Lower bounds from spin-reflection positivity for a C₁₂H₁₂ non-Kekulé diradical with one square in the Pariser–Parr–Pople model

The molecule is C₁₂H₁₂, with the SMILES [CH2]C([CH2])=CC1=CC(C=CC=C)=C1. Its 12 carbons, numbered in that order, have one π orbital each, and the 12 bonds are 1–2–3, 4–5–…–11, 2–4, 5–12 and 7–12. The Hamiltonian is H = −t Σ hᵢⱼ + U Σ nᵢ↑nᵢ↓ + Σ Vᵢⱼ(nᵢ − 1)(nⱼ − 1), where hᵢⱼ = Σσ (c†ᵢσ cⱼσ + h.c.) hops along a bond. Here t = 2.4 eV and U = 11.26 eV. The geometry is idealized as flat, with bonds of 1.4 Å, regular rings, radial bonds from the rings and 120° angles in the chains; 1–2–4–5, 2–4–5–6, 12–7–8–9, 7–8–9–10 and 8–9–10–11 are trans. The last sum has each pair of atoms once. At r Å apart, Vᵢⱼ is Ohno's form U/√(1 + (Ur/14.4)²) rounded to 0.01 eV, which at the shortest distances gives 7.59 eV at 1.40 Å, 6.11 eV at 1.98 Å and 5.25 eV at 2.425 Å.

E(M) is the lowest energy of this finite lattice model with 12 π electrons and Sᶻ = M, that is, with total spin at least M. We certify these energies and the spin gap.

Bounds are rounded outwards (lower ones down, upper ones up), unless marked ≈. Differences and percentages come from the printed numbers.

Atoms 1, 3, 4, 6, 8, 10 and 12 form one sublattice, against five in the other, and we start from half the difference, M = 1. Exchange particles and holes for the down spins, with a sign on one sublattice. A state becomes a 792×792 matrix W, indexed by the occupations a of seven up electrons and b of seven down holes. H acts as L(W) = TW + WT + D∘W, where T is the spinless hopping, ∘ multiplies entries, and D(a, b) = ½Σᵢⱼ Vᵢⱼ(aᵢ − bᵢ)(aⱼ − bⱼ) with Vᵢᵢ = 11.26 eV. Moving one electron from atom 1 to 2 costs D = 11.26 − 7.59 = 3.67 eV. The matrix V has no eigenvalue below 1.80 eV, so the cross term −a·Vb is minus a Gram matrix.

Replacing a Hermitian W by |W| can't raise that term and changes no other, so some lowest state has W₀ ⪰ 0 (Lieb). If W ≻ 0 and L(W) ⪰ eW, then E(1) tr(W₀W) = tr(W₀L(W)) ≥ e tr(W₀W). This matrix form of Barta's bound needs only 792×792 factorizations for 627,264 amplitudes. The Hückel levels are ±5.562, ±4.320, ±3.747, ±2.199, ±0.804 and 0 (twice) eV. W = 1 has L(W) = 2T, so the lowest seven give e ≈ 2×(−16.632) = −33.264 eV. The best determinant found gives −22.30874 eV and a converged Lanczos vector −23.60504 eV. Errors below are measured from the latter, as shares of the correlation energy between the two, 1.29630 eV.

The matrix exp(−βT) is a projected spin-density-wave state, and multiplying its entries by exp(−gD), a Jastrow factor, keeps it positive (β and g are in 1/eV). With tr W² = 1 and δ = 10⁻⁷ added to the diagonal, the largest e and the Rayleigh quotient bracket E(1) (a dash is below −100):

β | g = 0 | g = 0.02 | g = 0.05 | g = 0.07 | g = 0.1
0.3 | [−35, −21.3] | [−26.2, −21.1] | [−25.6, −20.5] | [−25.9, −20.0] | [−26.4, −19.1]
0.5 | [–, −22.2] | [−72, −22.5] | [−27.6, −22.62] | [−24.7, −22.5] | [−25.2, −22.0]
0.7 | [–, −22.0] | [–, −22.5] | [−40, −22.96] | [−26.9, −23.05] | [−25.1, −22.90]
1.5 | [–, −21.4] | [–, −22.1] | [−68, −22.89] | [−50, −23.17] | [−38, −23.31]
3 | [–, −21.1] | [–, −21.9] | [−85, −22.76] | [−64, −23.09] | [−54, −23.29]
10 | [–, −21.1] | [–, −21.8] | [–, −22.69] | [–, −23.02] | [–, −23.24]

The best lower bound here, at β = 0.5 and g = 0.07, errs by 84%, and the best upper bound, at β = 1.5 and g = 0.1, by 23%. The latter state's own lower bound is worse than that of W = 1. Lanczos vectors grown from W = 1 needn't be positive, so δ is tuned for their lower bounds.

steps | least eigenvalue of W | δ | E(1) ≥ | error | E(1) ≤ | error
4 | −0.03 | 0.1 | −28.37 | 368% | −19.245 | 336%
8 | −0.008 | 0.03 | −24.97 | 105% | −22.894 | 55%
12 | −0.02 | 0.3 | −27.94 | 334% | −23.390 | 17%
16 | −0.009 | 0.1 | −28.63 | 388% | −23.560 | 3.5%
24 | −3×10⁻⁴ | 0.003 | −25.63 | 156% | −23.6034 | 0.13%
32 | −6×10⁻⁵ | 0.001 | −25.15 | 119% | −23.60500 | 0.0031%

After 133 Lanczos steps, W's eigenvalues begin 0.890, 0.233, 0.185, 0.170 and 0.160, and 22 of the 792 are below 10⁻⁷. With δ = 10⁻⁹ it proves −23.60505 ≤ E(1) ≤ −23.60504 eV, in 7.5 s. Other sectors go the same way.

M | size of W | free electrons | E(M) ≥ | E(M) ≤ | E(M) − E(M − 1)
0 | 924 | −33.264 | −23.6051 | −23.6050 | –
1 | 792 | −33.264 | −23.6051 | −23.6050 | [−0.0001, 0.0001]
2 | 495 | −31.656 | −22.5026 | −22.5025 | [1.1024, 1.1026]
3 | 220 | −27.258 | −19.2569 | −19.2568 | [3.2456, 3.2458]
4 | 66 | −19.764 | −13.8866 | −13.8865 | [5.3702, 5.3704]
5 | 12 | −11.124 | −7.7963 | −7.7962 | [6.0902, 6.0904]
6 | 1 | 0.000 | 0.0000 | 0.0000 | [7.7962, 7.7963]

So E(1) belongs to a triplet, no state lies more than 0.0001 eV below it, and the lowest state of higher spin is 1.1024 to 1.1026 eV above it, against 1.608 eV for free electrons.